Ground-state bootstrap of coupled anharmonic modes

On the whole of ℝ², with ħ = 1, H = ½(p_x² + p_y²) + V and
  V = x⁴ + 0.25y⁴ − 2x²y + 0.5x³.
Bound the ground energy E₀ on both sides.

Bounds, including derived ones, are rounded outwards (lower ones down, upper ones up). Widths, growth factors and percentages come from the printed numbers, and keep two significant digits.

The partial derivatives of V are
  V_x = 4x³ + 1.5x² − 4xy
  V_y = y³ − 2x²
Stationarity, ⟨[H, O]⟩ = 0, gives
  O = xp_x: ⟨p_x²⟩ = 4⟨x⁴⟩ + 1.5⟨x³⟩ − 4⟨x²y⟩
  O = yp_y: ⟨p_y²⟩ = ⟨y⁴⟩ − 2⟨x²y⟩
  O = p_x: 4⟨x³⟩ + 1.5⟨x²⟩ − 4⟨xy⟩ = 0
  O = p_y: ⟨y³⟩ − 2⟨x²⟩ = 0
So E₀ = ⟨ε⟩, with ε = 3x⁴ + 0.75y⁴ + 1.25x³ − 5x²y.

Every state has ⟨O†O⟩ ≥ 0, and the ground state also has ⟨O†[H, O]⟩ ≥ 0, as O cannot lower its energy. For O = ∂_x + W, with a polynomial W, these are ⟨P⟩ ≥ 0 and ⟨N⟩ ≥ 0, where
  P = xV_x + W² − W_x, N = ½V_xx − 2WV_x + 0.5|∇W|², and likewise in the other variables.

From below:
  O = ∂_x + 0.2 + 0.5x + 0.7y − 0.6x² − 0.3xy − 0.2y²: P₁ = 4.36x⁴ + 0.36x³y + 0.33x²y² + 0.12xy³ + 0.04y⁴ + 0.9x³ − 5.14x²y − 0.62xy² − 0.28y³ + 0.01x² + 0.58xy + 0.41y² + 1.4x + 0.58y − 0.46
  O = ∂_y − 0.6 + 0.5y − 0.7x² + 0.6y²: P₂ = 0.49x⁴ − 0.84x²y² + 1.36y⁴ − 2.7x²y + 0.6y³ + 0.84x² − 0.47y² − 1.8y − 0.14
  ε − 0.5P₁ − 0.5P₂ = 0.575x⁴ − 0.18x³y + 0.255x²y² − 0.06xy³ + 0.05y⁴ + 0.8x³ − 1.08x²y + 0.31xy² − 0.16y³ − 0.425x² − 0.29xy + 0.03y² − 0.7x + 0.61y + 0.3
This equals −0.28 + vᵀGv, where the positive pivots of G's Gaussian elimination show that it is a sum of squares:
  v = (y², xy, x², y, x, 1), G = [0.05, −0.03, 0.07, −0.08, 0.072, −0.12; −0.03, 0.115, −0.09, 0.083, −0.21, 0.1; 0.07, −0.09, 0.575, −0.33, 0.4, −0.48; −0.08, 0.083, −0.33, 0.27, −0.245, 0.305; 0.072, −0.21, 0.4, −0.245, 0.535, −0.35; −0.12, 0.1, −0.48, 0.305, −0.35, 0.58], pivots ≈ 0.050, 0.097, 0.45, 0.041, 0.024, 0.023
Hence E₀ ≥ −0.28.

From above:
  O = ∂_x + 3.2x + 0.2y: N₃ = −25.6x⁴ − 1.6x³y − 9.6x³ + 25x²y + 1.6xy² + 6x² + 1.5x − 2y + 5.14
  O = ∂_y + 0.2x + 2.2y: N₄ = −0.4xy³ − 4.4y⁴ + 0.8x³ + 8.8x²y + 1.5y² + 2.44
  −ε − 0.125N₃ − 0.213N₄ + 0.104V_x − 0.127V_y = 0.2x⁴ + 0.2x³y + 0.0852xy³ + 0.1872y⁴ + 0.1956x³ + 0.0006x²y − 0.2xy² − 0.127y³ − 0.34x² − 0.416xy − 0.3195y² − 0.1875x + 0.25y − 1.16222
This equals −1.77 + vᵀGv:
  v = (y², xy, x², y, x, 1), G = [0.1872, 0.0426, −0.046, −0.0635, −0.043, −0.19; 0.0426, 0.092, 0.1, −0.057, 0.037, −0.2; −0.046, 0.1, 0.2, −0.0367, 0.0978, −0.21; −0.0635, −0.057, −0.0367, 0.0605, −0.008, 0.125; −0.043, 0.037, 0.0978, −0.008, 0.08, −0.09375; −0.19, −0.2, −0.21, 0.125, −0.09375, 0.60778], pivots ≈ 0.19, 0.082, 0.040, 0.016, 0.029, 0.034
Hence E₀ ≤ 1.77.

Give weight 1 to x and y and weight 2 to each momentum. Both conditions, for all O up to a total weight, and stationarity, for products of two such O, form a semidefinite program in the moments. Its least and greatest ⟨H⟩ bound E₀, and its duals are checked exactly. The width between the bounds is relative to the zero-point energy, E₀ − min V ≈ 2.73.

constraints | free moments | lower | upper | width | seconds
⟨V⟩ with position moments only | 14 | −2.1992 | none | — | 0.02
weight 2, without ⟨O†[H, O]⟩ ≥ 0 | 11 | −0.08 | none | — | 0.02
weight 2 (8 operators) | 17 | −0.08 | 1.44 | 0.56 | 0.04
weight 3 (16 operators) | 35 | 0.493 | 0.77 | 0.10 | 0.1
weight 4 (30 operators) | 52 | 0.52883 | 0.552 | 0.0085 | 0.5
weight 5 (50 operators) | 85 | 0.5293892 | 0.52951 | 4.4×10⁻⁵ | 3
weight 6 (80 operators) | 115 | 0.52939289 | 0.52939325 | 1.3×10⁻⁷ | 14

Trial states give E₀ ≤ 0.76 (Hartree product) and E₀ ≤ 0.52939293 (44 oscillator states a variable). The bootstrap's upper bound passes the first at weight 4.

With constraints left out at weight 5, each bound's distance from the opposite end of the best interval, [0.52939289, 0.52939293], grows by the factor in brackets:

restriction | lower | upper
momenta appear in no product | 0.510 (×5200) | 1.15 (×5300)
no product of two momenta | 0.52916 (×62) | 0.542 (×110)
no O above weight 2 mixes variables | 0.5266 (×750) | 0.65 (×1000)
⟨O†[H, O]⟩ ≥ 0 only to weight 4, stationarity kept | 0.52883 (×150) | 0.552 (×190)
no O of weight 5 acts on x | 0.52910 (×79) | 0.540 (×91)

The same constraints bound other means. The further columns are uncertified.

mean of | certified at weight 5 | a loose optimum at weight 2, without ⟨O†[H, O]⟩ ≥ 0 | Hartree product state
x | [−0.83340, −0.83308] | −0.32 | −0.88
y | [1.03443, 1.03470] | 1.08 | 1.12
x² | [1.11632, 1.11673] | 1.29 | 1.11
y² | [1.47066, 1.47111] | 1.68 | 1.50
xy | [−1.04656, −1.04607] | −0.68 | −0.98
x⁴ | [2.23520, 2.23619] | 2.24 | 2.02
p_x² | [1.01594, 1.01641] | 0.30 | 1.03

The covariance of x and y is in [−0.1848, −0.1837], so they are anticorrelated. A Gaussian with variances 0.36 and 0.33, centred at (−0.34, 0.66), gives E₀ ≤ 0.892, above the best upper bound by 13% of the zero-point energy. The harmonic approximation min V + ½Σω, with min V ≈ −2.199 and ω ≈ 2.17, 4.32, gives 1.046, which is provably too high.